An electron in a nanocrystal of cubic symmetry with 18 facets

In nm, the crystal is cut out by x ≤ 3 and x + y ≤ 5, with their images under every permutation and sign change of x, y and z. Bound the lowest eigenvalue λ of the continuum −∇² with hard walls, and the confinement energy 38.1λ/m meV for an effective mass of m = 0.067 electron masses.

Bounds are rounded outwards (lower ones down, upper ones up). Gaps, percentages and energies in meV come from the printed bounds.

facet | copies | corners | area | distance from (0, 0, 0) | copies×area/distance
x = 3 | 6 | (3, −2, −2), (3, 2, −2), (3, 2, 2), (3, −2, 2) | 16 | 3 | 32
x + y = 5 | 12 | (3, 2, −2), (5/2, 5/2, −5/2), (2, 3, −2), (2, 3, 2), (5/2, 5/2, 5/2), (3, 2, 2) | 9√2/2 | 5√2/2 | 108/5

The volume is 96 + 90 = 186, and a ball of that volume has a lower level (Faber–Krahn), so λ ≥ 0.7870. A trial state that is constant on scaled copies of the surface gives λ ≤ π²Σ(area/distance)/(3×volume) ≈ π²×53.600/(3×186.00), at most 0.9481.

The section at height z or −z has the area S = 34 for 0 ≤ z ≤ 2, 50 − 4z² for 2 ≤ z ≤ 5/2 and 100 − 40z + 4z² for 5/2 ≤ z ≤ 3. By Faber–Krahn in the plane it costs at least V = (2.4048255…)²π/S, so the lowest level of −f″ + Vf is a lower bound. With each slab's least V, integrate −f″ + Vf = 0.81f downwards from f(3) = 0:

down to z | largest S | V ≥ | −f′/f
2.8 | 19.36 | 0.938 | 5.01
2.6 | 23.04 | 0.788 | 2.50
2.4 | 26.96 | 0.673 | 1.65
2.2 | 30.64 | 0.592 | 1.21
2 | 34.00 | 0.534 | 0.926
1.8 | 34.00 | 0.534 | 0.734
1.6 | 34.00 | 0.534 | 0.591
1.4 | 34.00 | 0.534 | 0.479
1.2 | 34.00 | 0.534 | 0.387
1 | 34.00 | 0.534 | 0.307
0.8 | 34.00 | 0.534 | 0.237
0.6 | 34.00 | 0.534 | 0.174
0.4 | 34.00 | 0.534 | 0.114
0.2 | 34.00 | 0.534 | 0.058
0 | 34.00 | 0.534 | 0.0021

With no node and f still growing at the middle, λ ≥ 0.81. Among states even under x → −x, y → −y and z → −z, Liu's Crouzeix–Raviart bound (11226 faces) puts the first two levels above 0.803 and 2.59. Given the second, Lehmann–Goerisch turns each Ritz upper bound into a lower one, here with polynomials on 108 tetrahedra:

degree | functions | lower | upper | gap/upper | time
2 | 148 | 0.8413 | 0.8504 | 1.1% | 30 ms
3 | 492 | 0.84409 | 0.84482 | 0.086% | 70 ms
4 | 1160 | 0.84430 | 0.84447 | 0.020% | 0.2 s
6 | 3900 | 0.844363 | 0.844386 | 0.0027% | 0.8 s

With 0.844363 ≤ λ ≤ 0.844386, the energy is 480.152 to 480.166 meV, of which Faber–Krahn proves 93% and the slices 96%. The lowest level that is odd under x → −x lies in [1.70198, 1.70252], by the same method, so it is 487.67 to 488.00 meV higher.